A donor in a prolate valley and a magnetic field

The masses along x, y and z are 1, 1 and 10. In effective atomic units H = ½(p_x + A_x)² + ½(p_y + A_y)² + 0.05p_z² − 1/r, with A = 0.025(−y, x, 0) for a field B = 0.05. Enclose E, the lowest level with L_z = m = 0 and even parity under z → −z, in the 3D continuum.

Bounds are rounded outwards (lower ones down, upper ones up), and each ε up to which W ≥ 0 is proved is rounded down. Gaps and percentages come from the printed numbers.

Without the attraction the spectrum starts at E₀ = 0.025, the lowest Landau level.

Lowering every inverse mass to 0.1 and dropping the harmonic term leaves a Coulomb level with n = 1, so E ≥ −1/(2·0.1·1²) ≥ −5.0000. The kinetic energy contains 0.05(p_x² + p_y² + p_z²) and 0.45(p_x² + p_y²). Each can take part of the charge, as a Coulomb problem in 3 and 2 dimensions with n ≥ 1 and 1/2. Shares in the ratio 0.1 : 0.225 give E ≥ −1/0.65 ≥ −1.5385. From above, the trial function e^(−λr) with nℓ = 1s has ⟨H⟩ = 0.35λ² − λ + 0.000625/λ², and λ = 1.4 gives E ≤ −0.7136.

To prove E ≥ ε, show that H − ε has no negative eigenvalue. For a share t of the kinetic energy, write H − ε = [t(p² + λ²)/2 − 1/r] + W. The bracket is diagonal in the Sturmians, which are Coulomb functions with the common exponent λ and ⟨1/r⟩ = 1. Its entries are tλn − 1, with n = radial nodes + ℓ + 1, so only the first few are negative. W is a sum of squares ‖Xψ‖². Projecting each Xψ on a few Sturmians can only lower it, and leaves a finite matrix (Bazley–Fox).

Take t = 0.1, λ = 5.7 and ε = −1.6021, so that W = 0.45|p_x − ip_y − 0.025i(x − iy)|² + 0.00003125(x² + y²) + 0.0001 in this sector, where |X|² means X†X. Drop the last term, which is positive. Let c₁ to c₈ be ψ's coefficients on (nℓ) = 1s, 2s, 3s, 3d, 4s, 4d, 5s, 5d. The bracket is nonnegative on all others, and on these it gives
  −0.43c₁² + 0.14c₂² + 0.71c₃² + 0.71c₄² + 1.28c₅² + 1.28c₆² + 1.85c₇² + 1.85c₈².
Projected on n ≤ 3, the term in |p_x − ip_y − 0.025i(x − iy)|² adds
  1.535(c₁ + 0.4744c₂ − 0.5781c₃ + 0.8185c₄ − 0.3355c₅ + 0.3347c₆ + 5.750e-4 c₇ − 4.811e-4 c₈)²
  + 1.699(c₂ + 0.005989c₃ − 0.002453c₄ − 0.7137c₅ + 0.7120c₆ + 0.001220c₇ − 0.001021c₈)².
The term in x² + y² adds
  3.375e-7(c₁ − 2.121c₂ + 1.732c₃ − 1.225c₄ − 0.5000c₅ + 0.5000c₆)²
  + 8.437e-7(c₂ − 2.449c₃ + 0.6928c₄ + 2.121c₅ − 1.273c₆ − 0.6325c₇ + 0.5292c₈)².
The sum has the diagonal 1.11, 2.18, 1.22, 1.74, 2.32, 2.31, 1.85, 1.85. Eliminating c₈ down to c₁ gives the pivots 1.85, 1.85, 2.31, 1.85, 1.63, 0.911, 0.884, 0.025. With no negative pivots, E ≥ −1.6021.

Now every square is projected on n ≤ N + 1 and ℓ ≤ max ℓ + 1. The upper bound is Rayleigh–Ritz's on n ≤ N, with its own λ, and both are checked in interval arithmetic.
N | max ℓ | functions | λ | t | lower | upper | gap/binding | seconds, given λ
1 | 0 | 1 | 6 | 0.091 | −1.64 | −0.71 | 0.98 | 0.08
2 | 1 | 2 | 5.5 | 0.099 | −1.56 | −0.71 | 0.90 | 0.1
3 | 2 | 4 | 4.5 | 0.099 | −1.06 | −0.858 | 0.21 | 0.09
5 | 4 | 9 | 4.5 | 0.096 | −0.954 | −0.902 | 0.055 | 0.1
7 | 6 | 16 | 4.5 | 0.094 | −0.934 | −0.9164 | 0.019 | 0.09
10 | 9 | 30 | 5 | 0.075 | −0.9265 | −0.9203 | 0.0065 | 0.1
14 | 13 | 56 | 6 | 0.052 | −0.9233 | −0.92182 | 0.0016 | 0.1
20 | 17 | 108 | 8 | 0.029 | −0.92238 | −0.922053 | 3.5e-4 | 0.1
28 | 21 | 198 | 10 | 0.018 | −0.922172 | −0.922086 | 9.1e-5 | 0.2
40 | 27 | 378 | 12 | 0.013 | −0.922112 | −0.9220909 | 2.2e-5 | 0.5
55 | 35 | 684 | 15 | 0.0084 | −0.9220974 | −0.9220915 | 6.2e-6 | 2
The binding energy obeys 0.9470915 ≤ E₀ − E ≤ 0.9470974, and relative gaps use its lower end. The earlier lower bounds fall short of the best upper one by 431% (heaviest mass), 65% (split charge) and 72% (the worked projection).

At N = 28 and ε = −0.922172, W = 0.491|p_x − ip_y − 0.025i(x − iy)|² + 0.000005625(x² + y²) + 0.041p_z² + 0.046722. Without the term in |p_x − ip_y − 0.025i(x − iy)|², the bound is −15; without x² + y², the bound is −0.922177; without p_z², the bound is −1.24.

Keeping only the lowest angular momenta, at N = 28 and the same λ, with t searched afresh:
max ℓ | its weight in ψ at N = 55 (uncertified) | lower | upper
0 | 0.8288 | −1.72 | −0.71
2 | 0.1438 | −1.04 | −0.868
4 | 0.0227 | −0.940 | −0.909
6 | 0.0039 | −0.9256 | −0.9190
8 | 7.0e-4 | −0.92287 | −0.92140

At N = 28 and λ = 10, a small t leaves more Sturmians with tλn < 1, and a large t makes W ≥ 0 fail sooner:
t | 1/(tλ) | W ≥ 0 is proved up to ε = | lower
0.002 | 50.0 | −0.0751 | none found
0.004 | 25.0 | −0.1751 | none found
0.01 | 10.0 | −0.4753 | −0.92227
0.018 | 5.56 | −0.8755 | −0.922172
0.035 | 2.86 | −1.7259 | −1.727

The best Ritz function's moments (uncertified), with the first trial's in brackets, are ⟨1/r⟩ ≈ 1.85 (1.40), ⟨x² + y²⟩ ≈ 0.933 (1.02), ⟨z²⟩ ≈ 0.0812 (0.510), ⟨p_x² + p_y²⟩ ≈ 1.47 (1.31) and ⟨p_z²⟩ ≈ 3.77 (0.653).

Other levels, bounded the same way:
sector | level | lower | upper | level − E ≥ | ≤
m = 0, odd in z | 1 | −0.39455 | −0.39453 | 0.52754 | 0.52757
m = −1, even in z | 1 | −0.19413 | −0.19412 | 0.72796 | 0.72798
m = −1, odd in z | 1 | −0.13490 | −0.13489 | 0.78719 | 0.78721

The sector's lowest level of H + gp_z² is concave in g, and its slope is the mean ⟨p_z²⟩. So the chords between lower bounds at ±g and E ≤ −0.9220915 enclose that mean.
g | lower at g | lower at −g | mean ≥ | ≤
0.01 | −0.8876350 | −0.9640235 | 3.44 | 4.20
0.002 | −0.9146968 | −0.9297913 | 3.69 | 3.85
0.0002 | −0.9213445 | −0.9228532 | 3.735 | 3.809